Is there a complete gap above band 2 of a rectangular lattice with plane group pg?

An atom in the infinite continuum has H = −∇² + V with

V = −cos x + 0.6 sin x sin y − 0.5 sin 2x cos y.

The coordinates are the phases bᵢ·r of the cell's reciprocal basis, so ∇² = ∂x² + 1.5∂y², with energies in units of ħ²b₁²/2m. Reciprocal vectors G = (h, j) have integer entries, and |G|² = h² + 1.5j². Bound Δ = min E₃(k) − max E₂(k), over the whole Brillouin zone of the primitive cell.

Bounds are rounded outwards (lower ones down, upper ones up), and squared distances are rounded up. Percentages and bounds on Δ come from the printed numbers, unless marked “before rounding” or “by slope”.

Term by term V ≥ −(1×1 + 0.6×1 + 0.5×1) = −2.1, and subdividing the cell proves V ≥ v = −1.41. Treated as separate oscillators (uncertified), the wells give Δ ≈ 1.3.

well at (in units of π) | per primitive cell | V | curvatures κ | quanta √(2κ) | lowest level
(0.19, 1.80) | 2 | −1.40 | 0.838, 2.57 | 1.29, 2.27 | 0.38

Symmetry and time reversal leave 1/4 of the zone, a quadrilateral with corners Γ = (0, 0), X = (1/2, 0), Y = (0, 1/2) and S = (1/2, 1/2), where |k|² ≤ 5/8. Plane waves up to a cutoff give upper bounds. On the rest H(k) ≥ d(G) = (|G| − |k|max)² − 1.41. If every d exceeds 1.3, subtracting Σ V|G⟩⟨G|V/(d − 1.3) over them (Schur) gives a lower matrix, whose levels below 1.3 are lower bounds at every k. Where a coarse search puts the edges, the two matrices give:

G² up to | waves | least d | E₂ at Γ | E₃ at (1/2, 3/10)
4 | 11 | (√5.5 − 0.791)² − 1.41 ≈ 1.0 | ≤ 0.6959, no lower bound | ≤ 0.7811, no lower bound
9 | 23 | (√10 − 0.791)² − 1.41 ≈ 4.2 | [0.6800, 0.6908] | [0.7451, 0.7526]
17.5 | 51 | (√22 − 0.791)² − 1.41 ≈ 13.8 | [0.6871492, 0.6871532] | [0.749063, 0.749089]
38.5 | 103 | (√40 − 0.791)² − 1.41 ≈ 29.2 | [0.6871508, 0.6871509] | [0.7490690, 0.7490691]

With 103 waves, the symmetry points and corners show that Δ ≤ 0.9479 − 0.6871 = 0.2608:

k | levels for V = 0 | lower bands, roughly | E₂ | E₃
Γ | 0, 1 (×2) | −0.417 | [0.6871, 0.6872] | [1.1007, 1.1008]
X | 1/4 (×2), 7/4 (×4) | −0.386 | [0.4775, 0.4776] | [1.1231, 1.1232]
Y | 3/8 (×2), 11/8 (×4) | −0.054 | [−0.0544, −0.0543] | [1.2355, 1.2356]
S | 5/8 (×4) | −0.027 | [−0.0268, −0.0267] | [0.9478, 0.9479]

In between, use that H(k) − |k|² is affine in k. Cut the domain into six cells and freeze the two lowest states of each centre. Their top Ritz value is at least E₂ and convex in k, so the corners prove E₂ ≤ 0.8311:

corners | top Ritz value there
Γ, (0, 1/4), (1/8, 1/8) | 0.7998, 0.4483, 0.5962
Γ, X, (1/4, 1/4) | 0.8285, 0.5692, 0.5417
(0, 1/4), Y, (1/4, 1/4) | 0.3864, −0.0292, 0.4145
(1/8, 1/8), (0, 1/4), (1/4, 1/4) | 0.6106, 0.4039, 0.3921
(1/4, 1/4), Y, S | 0.3975, 0.0214, 0.0633
(1/4, 1/4), X, S | 0.4096, 0.8311, 0.1145

For E₃, cut the domain afresh, and in each cell add to the lower matrix a large multiple of the projector on the centre's two lowest states. That has rank two, so the least eigenvalue μ is still at most E₃. For any point c, μ − |k − c|² is concave in k, so its least value at the corners bounds the whole cell. With rounded entries this gives E₃ ≥ 0.7092:

corners | μ there | c | squared distance to c | least difference
Γ, Y, (1/4, 1/4) | 0.8860, 1.1780, 0.8049 | (0.19, 0.19) | 0.0903, 0.1803, 0.0090 | 0.7957
Γ, (1/4, 0), (1/4, 1/4) | 1.0585, 1.0667, 0.7092 | (1/4, 1/4) | 0.1563, 0.0938, 0 | 0.7092
(1/4, 0), (3/8, 1/8), (1/4, 1/4) | 1.0576, 0.8597, 0.7105 | (1/4, 1/4) | 0.0938, 0.0391, 0 | 0.7105
(1/4, 0), X, (3/8, 1/8) | 1.1068, 1.1194, 0.8467 | (3/8, 1/8) | 0.0391, 0.0391, 0 | 0.8467
(1/4, 1/4), Y, S | 0.8043, 1.1720, 0.8654 | (0.33, 0.33) | 0.0160, 0.1523, 0.0723 | 0.7883
(1/4, 1/4), X, S | 0.7981, 0.8010, 0.8110 | (0.5, 0.24) | 0.0627, 0.0864, 0.1014 | 0.7096

Conversely, E₂ ≥ 0.68715081 at Γ and E₃ ≤ 0.73756786 at about (0.500, 0.253), found by the bisection below, so Δ ≤ 0.05041705. The slack is the distance to that, as a share of its size. Now bisect the worst cell repeatedly, each half keeping its parent's bound if that is better. Here the corner values and distances aren't rounded. For comparison, the last column uses only that √(E + 1.41) has slope at most 1 in k, with at least as many cells.

cells | max E₂ ≤ | min E₃ ≥ | Δ ≥ | slack | time | Δ ≥, by slope
2 + 2 | 1.0077 | 0.5429 | −0.4648 | 1022% | 45 ms | −2.1902
6 + 6 | 0.8311 | 0.7092 | −0.1219 | 342% | 0.2 s | −1.1387
24 + 24 | 0.6879 | 0.7317 | 0.0438 | 13% | 0.9 s | −0.4091
100 + 100 | 0.68715082 | 0.73756784 | 0.05041702 | 6.0×10⁻⁵% | 3.6 s | −0.0857

So 0.05041702 ≤ Δ ≤ 0.05041705, and the gap is complete. Before rounding, the cutoff's uncertainty in the two levels behind the upper bound makes up 75% of this interval. Discarding the cells whose bounds rule them out puts the maximum within 0.000062 of Γ and the minimum within 0.001 of (0.5, 0.253), up to symmetry, so the gap is indirect. The symmetry points and corners alone overestimate Δ by at least 0.9478 − 0.6872 − 0.05042 = 0.21018. The oscillator estimate is about 26 times the gap.

The same proof at other depths gives:

V scaled by | max E₂ | min E₃ | Δ
0.25 | [0.9909, 0.9910] | [0.6623, 0.6625] | [−0.3287, −0.3284]
0.5 | [0.9234, 0.9235] | [0.6974, 0.6975] | [−0.2261, −0.2259]
0.75 | [0.8245, 0.8247] | [0.7250, 0.7251] | [−0.0997, −0.0994]
1 | [0.68715081, 0.68715082] | [0.73756784, 0.73756786] | [0.05041702, 0.05041705]

The gap opens between 0.75 and 1 times this depth.